The Hartree–Fock weight in NLi₃, from energy moments

NLi₃ is trigonal planar, in the yz plane with one bond along z. It has N–Li = 1.72 Å. Ĥ is the Coulomb Hamiltonian of 8 electrons (8 more are frozen) in 8 orbitals: 3a₁′² 2e′⁴ 1a₂″² of Hartree–Fock (RHF) in cc-pVDZ, and the span of their 4 most occupied MP2 natural virtuals. Its rounded integrals define a finite-basis problem, not the continuum one. Energies are in mEh, with totals counted from E(RHF) = −76.737 Eh. The Fock levels are 3a₁′ −780 (76% on N), 2e′ −231 (76% on N), 1a₂″ −177 (63% on N), 2a₂″ 379 (59% on Li), 3e′ 478 (73% on Li) and 4a₁′ 670. Percentages are uncertified weights of orbitals on sets of like atoms and, below, of vectors in excitations i → a of the RHF determinant (only the largest are listed).

ψ is the lowest of 492 ¹A₁ states (in C₂v), with energy E₀. Bound w = |⟨Φ|ψ⟩|², for the RHF determinant Φ, from its Lanczos coefficients a_k (diagonal) and b_k, which encode its energy moments, and a sharp floor under the second level. Bounds are rounded outwards. Widths are taken from the printed bounds; other table entries, intermediate steps and diagnostics use unrounded values.

As exceptions, (V/D)², the share of the variance and the share of the slack come from the printed numbers.

The second ¹A₁ level (74% 1a₂″ → 2a₂″), rounded down, is β = 184. A verified Cholesky factorization of Ĥ − β plus a rank-one term proves that only ψ lies below it (this step needs the whole matrix, and is not timed below). So w is Φ's whole weight below 184. These are the heaviest excitations in ψ, each with the norm V and mean energy D of its part of ĤΦ, and the first-order weight (V/D)² (all uncertified):
excitation | coupling V | energy D | (V/D)² | weight in ψ
2e′² → 3e′² | 250 | 1206 | 0.043 | 0.028
2e′ 1a₂″ → 2a₂″ 3e′ | 261 | 1126 | 0.054 | 0.026
1a₂″² → 2a₂″² | 119 | 622 | 0.037 | 0.013
3a₁′ 2e′ → 3e′ 4a₁′ | 224 | 1853 | 0.015 | 0.010
3a₁′ 1a₂″ → 2a₂″ 4a₁′ | 154 | 1551 | 0.0099 | 0.0051

Their V² make up 92% of the variance, b₁² = 486.41². With a₁ = 0, Cantelli's inequality gives w ≥ 184²/(184² + 486.41²) ≈ 0.125. Next, a₂ = 1891.94, so the Ritz values are 945.97 ∓ √(945.97² + 486.41²) = −117.73 and 2009.67. As E₀ is below the first, averaging (Ĥ − 2009.67)² in Φ gives w ≤ (486.41² + 2009.67²)/2127.40² ≈ 0.945 (Gauss). For the other side, the pivots of the Lanczos matrix minus β start from d₁ = −184, with d₂ = 1891.94 − 184 + 486.41²/184 = 2993.8. Closing the chain with a* = β + b₂²/d₂ = 184 + 948.36²/2993.8 = 484.4 makes β an eigenvalue, with the levels −254.6, 184 and 2446.9 (Gauss–Radau) and the lowest eigenvector (1, −0.5233, 0.6716). No spectrum with these moments has less weight below β (Chebyshev–Markov–Stieltjes), so w ≥ 1/(1 + 0.5233² + 0.6716²) ≈ 0.579.

Repeating this for 10 steps (2 ms to find a_k and b_k), the lowest levels also enclose E₀ (Lehmann, Ritz). The last column uses the uncertified w = 0.90512:
k | a_k | b_k | d_k | a* | E₀ ≥ | E₀ ≤ | w ≥ | w ≤ | width/(1 − w)
1 | 0 | 486 | −184 | −1102 | −1285.9 | 0 | 0.125 | 1 | 9.2
2 | 1892 | 948 | 2994 | 484 | −254.6 | −117.7 | 0.579 | 0.945 | 3.9
3 | 3151 | 1399 | 2667 | 918 | −162.6 | −134.9 | 0.812 | 0.924 | 1.2
4 | 3601 | 1799 | 2683 | 1390 | −146.8 | −138.7 | 0.876 | 0.916 | 0.42
5 | 3431 | 1607 | 2041 | 1450 | −143.2 | −140.2 | 0.894 | 0.912 | 0.19
6 | 3095 | 1392 | 1645 | 1362 | −142.1 | −141.0 | 0.9011 | 0.9082 | 0.075
7 | 2527 | 1066 | 1165 | 1160 | −141.71 | −141.37 | 0.9033 | 0.9063 | 0.032
8 | 2824 | 1153 | 1664 | 983 | −141.568 | −141.468 | 0.90458 | 0.90555 | 0.010
9 | 2748 | 1367 | 1765 | 1242 | −141.525 | −141.491 | 0.90499 | 0.90536 | 0.0039
10 | 2187 | 1106 | 944 | 1480 | −141.517 | −141.504 | 0.90508 | 0.90525 | 0.0018

At k = 3, 83% of the slack is in the lower bound, whose spectrum puts 0.13 at 184. The true second level has 0.0024, and the heaviest excited levels have 0.013 at 1142 (16% 2e′² 1a₂″ → 2a₂″ 3e′²), 0.015 at 1148 (17% 2e′² → 3e′²) and 0.014 at 1666 (18% 3a₁′² → 3e′²), uncertified. Lowering β to 21 or −76 would leave w ≥ 0.613 or 0.197. Knowing E₀ = −141.51 would give Eckart's w ≥ 184/325.51 ≈ 0.565, and Gordon's w ≤ 1/(1 + (141.51/486.41)²) ≈ 0.922, and then [0.856, 0.912] at k = 2, [0.894, 0.909] at k = 3 and [0.9013, 0.9065] at k = 4.

Varying N–Li, with new orbitals each time:
N–Li | b₁ | a₂ | b₂ | β | w ≥ (Cantelli) | w at k = 2 | w later | heaviest excitation
1.50 Å | 492 | 1998 | 961 | 255 | 0.212 | [0.674, 0.949] | [0.9141, 0.9185] at k = 6 | 2.7% 2e′² → 3e′²
1.72 Å | 486 | 1892 | 948 | 184 | 0.125 | [0.579, 0.945] | [0.9033, 0.9063] at k = 7 | 2.8% 2e′² → 3e′²
2.00 Å | 480 | 1746 | 939 | 103 | 0.043 | [0.419, 0.939] | [0.8810, 0.8837] at k = 8 | 3.3% 2e′² → 3e′²
2.30 Å | 473 | 1598 | 934 | 36 | 0.005 | [0.251, 0.931] | [0.8493, 0.8516] at k = 9 | 4.3% 2e′² → 3e′²

So w falls at each step from 1.50 Å to 2.30 Å.